Temple and Lehmann bounds for a charge with two screening lengths in the p wave

In the continuum in three dimensions, H = −½∇² + V(r) in atomic units, with V(r) = −(30e^(−r) + 10e^(−4r))/r. Bound the lowest level E with ℓ = 1, using N-term polynomials in r times r² e^(−20r) or in r² times r² e^(−70r²) as reduced radial functions. Errors are relative to the binding energy.

Bounds are rounded outwards (lower ones down, upper ones up), and Temple's parameter ρ is rounded down. Errors and the gap come from the printed numbers.

Temple's bound, E ≥ ⟨H⟩ − σ²/(ρ − ⟨H⟩) with σ² = ⟨H²⟩ − ⟨H⟩², follows from (H − E)(H − ρ) ≥ 0. It needs a ρ above ⟨H⟩ and no higher than the rest of this sector's spectrum. Interval arithmetic shows V + 1/r² ≥ −43.3 + 2.667168/sinh²(6.3r) − 350.1233505 sech²(6.3r). That Pöschl–Teller potential, a constant plus ½[α²s(s − 1)/sinh²(αr) − α²b(b + 1) sech²(αr)] with α = 6.3, s = 1.12 and b = 3.73, adds ½[−α²(b − s − 2n)²] to that constant for n nodes. It therefore has its second level at −43.3 + ½[−(6.3·0.61)²] ≈ −50.68, so take ρ = −51. For reference, node counting gives −140.196271 < E < −140.196270. The tables give the N-term Ritz upper bound, that state's variance and Temple bound, and Lehmann's lower bound. Brackets give errors from the middle of the node count's interval.

For u = r² e^(−20r), Hu/u = 40/r − 200 − 30e^(−r)/r − 10e^(−4r)/r. ⟨1/r⟩ = 10, ⟨e^(−r)/r⟩ = 25600000/2825761 ≈ 9.0595064 and ⟨e^(−4r)/r⟩ = 100000/14641 ≈ 6.8301346, so ⟨H⟩ ≈ −140.08654. The square is 1600/r² − 16000/r + 40000 − 2400e^(−r)/r² + 12000e^(−r)/r + 900e^(−2r)/r² − 800e^(−4r)/r² + 4000e^(−4r)/r + 600e^(−5r)/r² + 100e^(−8r)/r², so ⟨H²⟩ ≈ 213333.33 − 160000.00 + 40000.00 − 297151.81 + 108714.08 + 103660.51 − 80140.25 + 27320.54 + 56186.56 + 7716.05 ≈ 19639.01 and σ² ≈ 14.77. Temple subtracts 14.77/89.09 ≈ 0.1658.
With u normalized and ru added, the matrices of 1, H and H² are S ≈ [[1, 0.125], [0.125, 0.01875]], H ≈ [[−140.087, −17.7248], [−17.7248, −2.18921]] and G ≈ [[19639, 2479.26], [2479.26, 370.699]]. From the unrounded entries, Ritz's equation is λ² + 123.07770λ − 2397.3680 ≈ 0. Lehmann's bound, the best Temple bound in the span, is the root below ρ of det(G − ρH − λ(H − ρS)), here λ² − 143.54761λ − 39789.188 ≈ 0.
N | Ritz | its σ² | its Temple bound | Lehmann
1 | −140.086 (0.079%) | 14.8 | −140.253 (0.040%) | −140.253 (0.040%)
2 | −140.179 (0.012%) | 9.19 | −140.283 (0.062%) | −140.219 (0.016%)
3 | −140.1962652 (3.8×10⁻⁶%) | 0.00960 | −140.19638 (0.000078%) | −140.196316 (0.000032%)
At N = 3, the Ritz state's innermost 1% of probability carries 77% of σ², and its outermost 1% carries 2%. The node count's ρ = −41 would take Lehmann's bound to −140.196306 (0.000025%).

For u = r² e^(−70r²), Hu/u = 350 − 9800r² − 30e^(−r)/r − 10e^(−4r)/r. ⟨r²⟩ = 1/56 ≈ 0.01785714, ⟨e^(−r)/r⟩ ≈ 7.961486 and ⟨e^(−4r)/r⟩ ≈ 5.753185, so ⟨H⟩ ≈ −121.3764. The square is 122500 − 6860000r² + 96040000r⁴ − 21000e^(−r)/r + 588000r e^(−r) + 900e^(−2r)/r² − 7000e^(−4r)/r + 196000r e^(−4r) + 600e^(−5r)/r² + 100e^(−8r)/r², so ⟨H²⟩ ≈ 122500.0 − 122500.0 + 42875.0 − 167191.2 + 65025.7 + 69636.1 − 40272.3 + 14402.7 + 35449.9 + 4571.5 ≈ 24497.4 and σ² ≈ 9765.2. Temple subtracts 9765.2/70.376 ≈ 138.8.
Adding r²u gives S ≈ [[1, 0.0178571], [0.0178571, 0.000446429]], H ≈ [[−121.376, −2.17747], [−2.17747, −0.0324509]] and G ≈ [[24497.4, 368.541], [368.541, 8.3862]]. From the unrounded entries, Ritz's equation is λ² + 69.5413λ − 6292.35 ≈ 0. Lehmann's is λ² + 1.47751λ − 61664.2 ≈ 0.
N | Ritz | its σ² | its Temple bound | Lehmann
1 | −121 (14%) | 9770 | −261 (86%) | −261 (86%)
2 | −121 (14%) | 9700 | −260 (85%) | −250 (78%)
3 | −133.6 (4.7%) | 7060 | −220 (57%) | −192 (37%)
4 | −134.0 (4.4%) | 7140 | −221 (58%) | −191 (36%)
6 | −137.1 (2.2%) | 5840 | −205 (46%) | −175 (25%)
8 | −138.3 (1.4%) | 4910 | −195 (39%) | −167 (19%)
At N = 8 (2.6 s), the Ritz state's innermost 1% of probability carries 72% of σ², and its outermost 1% carries 2%.

With ρ = −51, the tables give at best −140.196316 ≤ E ≤ −140.1962652, a gap of 0.000036%.